Effective mass along ∇x from the ground state's density, in a square lattice with plane group p4

In the infinite continuum, H = −∇² + (∇²√ρ)/√ρ has ground state √ρ, where

ρ = 1 − 0.08 C₁ − 0.1 C₂ − 0.25 C₃
C₁ = cos x + cos y
C₂ = cos 2x + cos 2y
C₃ = cos(2x + y) + cos(x − 2y)

For small k along ∇x the lowest band is φ|k|². Bound φ = m/m*, which is also a mean-field condensate's superfluid fraction at this density.

Bounds are rounded outwards (lower ones down, upper ones up). Percentages come from the printed numbers.

For periodic u, the state √ρ exp(iκ(x + u)) has energy κ²J, where J = ⟨ρ|∇(x + u)|²⟩ is a mean over the cell. The best u is exact to order κ², so φ = min J. Subdivision and a term-by-term estimate prove 0.14 ≤ ρ ≤ 1.54, so φ ≥ 0.14. By Cauchy–Schwarz, any conserved current also gives a lower bound. A uniform one gives φ ≥ 1/⟨1/ρ⟩ ≥ 0.88, and straight streamlines (Leggett) the mean of each line's harmonic mean, φ ≥ 0.91. At fixed x, ρ averages to 1 − 0.08 cos x − 0.1 cos 2x, so the best u(x) gives the harmonic mean of that, φ ≤ 0.992.

Any u has a residual r = ∇·ρ∇(x + u), and correcting it would lower J by exactly ⟨r (−∇·ρ∇)⁻¹ r⟩. Replacing ρ there by its extremes puts the minimum between J − R/0.14 and J − R/1.54, where R = ⟨r (−∇²)⁻¹ r⟩. These 24 waves are needed, with −∇²f = tf:

wave | t | mean square
f₁ = sin x | 1 | 1/2
f₂ = sin 2x | 4 | 1/2
f₃ = sin(2x + y) | 5 | 1/2
f₄ = sin(x − 2y) | 5 | 1/2
f₅ = sin y | 1 | 1/2
f₆ = sin(x + y) | 2 | 1/2
f₇ = sin(x − y) | 2 | 1/2
f₈ = sin 2y | 4 | 1/2
f₉ = sin(2x − y) | 5 | 1/2
f₁₀ = sin(x + 2y) | 5 | 1/2
f₁₁ = sin(2x + 2y) | 8 | 1/2
f₁₂ = sin(2x − 2y) | 8 | 1/2
f₁₃ = sin 3x | 9 | 1/2
f₁₄ = sin(3x + y) | 10 | 1/2
f₁₅ = sin(3x − y) | 10 | 1/2
f₁₆ = sin(x + 3y) | 10 | 1/2
f₁₇ = sin(x − 3y) | 10 | 1/2
f₁₈ = sin(3x − 2y) | 13 | 1/2
f₁₉ = sin(2x + 3y) | 13 | 1/2
f₂₀ = sin 4x | 16 | 1/2
f₂₁ = sin(4x + y) | 17 | 1/2
f₂₂ = sin(x − 4y) | 17 | 1/2
f₂₃ = sin(4x + 2y) | 20 | 1/2
f₂₄ = sin(2x − 4y) | 20 | 1/2

∇x·∇C₁ = −f₁, ∇x·∇C₂ = −2 f₂ and ∇x·∇C₃ = −2 f₃ − f₄. So u = 0 has r = 0.08 f₁ + 0.2 f₂ + 0.5 f₃ + 0.25 f₄ and R = 0.08²×(1/2)/1 + 0.2²×(1/2)/4 + 0.5²×(1/2)/5 + 0.25²×(1/2)/5 ≈ 0.03945, giving 0.718 ≤ φ ≤ 0.975, which gains nothing from below. Next vary u in f₁, f₂, f₃ and f₄.

−∇·(C₁∇f₁) = f₂ + (1/2) f₆ + (1/2) f₇
−∇·(C₂∇f₁) = (1/2) f₁ + (1/2) f₄ + (1/2) f₁₀ + (3/2) f₁₃
−∇·(C₃∇f₁) = (1/2) f₆ + f₁₂ + (3/2) f₁₄
−∇·(C₁∇f₂) = f₁ + 2 f₃ + 2 f₉ + 3 f₁₃
−∇·(C₂∇f₂) = 2 f₁₁ + 2 f₁₂ + 4 f₂₀
−∇·(C₃∇f₂) = f₁₀ + 3 f₁₈ + 4 f₂₁
−∇·(C₁∇f₃) = 2 f₂ + (3/2) f₆ + 3 f₁₁ + (7/2) f₁₄
−∇·(C₂∇f₃) = (1/2) f₅ + (3/2) f₉ + (7/2) f₁₉ + (9/2) f₂₁
−∇·(C₃∇f₃) = (5/2) f₁₅ + (5/2) f₁₆ + 5 f₂₃
−∇·(C₁∇f₄) = (3/2) f₇ − 2 f₈ + 3 f₁₂ + (7/2) f₁₇
−∇·(C₂∇f₄) = (1/2) f₁ − (3/2) f₁₀ + (7/2) f₁₈ + (9/2) f₂₂
−∇·(C₃∇f₄) = (5/2) f₁₅ − (5/2) f₁₆ + 5 f₂₄

With coefficients c₁, c₂, c₃ and c₄, J = 1 − 0.08 c₁ − 0.2 c₂ − 0.5 c₃ − 0.25 c₄ + 0.475 c₁² − 0.08 c₁c₂ − 0.05 c₁c₄ + 2 c₂² − 0.16 c₂c₃ + 2.5 c₃² + 2.5 c₄². Near its minimum, u = 0.09 f₁ + 0.06 f₂ + 0.1 f₃ + 0.05 f₄ has J ≈ 0.9590 and
r = 0.0018 f₁ − 0.0168 f₂ + 0.0096 f₃ + 0.0045 f₄ + 0.005 f₅ + 0.02685 f₆ + 0.0096 f₇ − 0.008 f₈ + 0.0246 f₉ + 0.012 f₁₀ + 0.036 f₁₁ + 0.0465 f₁₂ + 0.0279 f₁₃ + 0.06175 f₁₄ + 0.09375 f₁₅ + 0.03125 f₁₆ + 0.014 f₁₇ + 0.0625 f₁₈ + 0.035 f₁₉ + 0.024 f₂₀ + 0.105 f₂₁ + 0.0225 f₂₂ + 0.125 f₂₃ + 0.0625 f₂₄.
Then R ≈ 0.00234 (its largest parts being 19% from f₁₅, 17% from f₂₃ and 14% from f₂₁), so 0.942 ≤ φ ≤ 0.958. The best u has the symmetry of ∇x·∇ρ, and all such waves up to a cutoff give:

symmetrized waves in u | J ≤ | φ ≥ | φ ≤ | width/(1 − φ) | time
10 with t ≤ 5 | 0.959 | 0.943 | 0.958 | 34% | 1 ms
22 with t ≤ 13 | 0.9572 | 0.9491 | 0.9564 | 16% | 0.7 ms
50 with t ≤ 32 | 0.95566 | 0.95501 | 0.95560 | 1.3% | 0.7 ms
112 with t ≤ 72 | 0.955499 | 0.955439 | 0.955494 | 0.12% | 10 ms
248 with t ≤ 157 | 0.9554824 | 0.9554805 | 0.9554822 | 0.0038% | 12 ms
422 with t ≤ 265 | 0.95548182 | 0.95548173 | 0.95548181 | 0.00018% | 27 ms

So 1.04659239 ≤ m*/m ≤ 1.04659249. Second order in ρ − 1 gives 1 − 0.03945, which is provably too high, by about 11% of 1 − φ.

Changing the modulation gives:

ρ | second order | certified φ
1 − 0.04 C₁ − 0.05 C₂ − 0.125 C₃ | 0.9901 | [0.9897, 0.9898]
1 + 0.04 C₁ + 0.05 C₂ + 0.125 C₃ | 0.9901 | [0.9901, 0.9902]
1 − 0.1 C₂ − 0.25 C₃ | 0.9638 | [0.9620, 0.9621]
1 − 0.08 C₁ − 0.25 C₃ | 0.9656 | [0.9638, 0.9639]
1 − 0.08 C₁ − 0.1 C₂ | 0.9918 | [0.9911, 0.9912]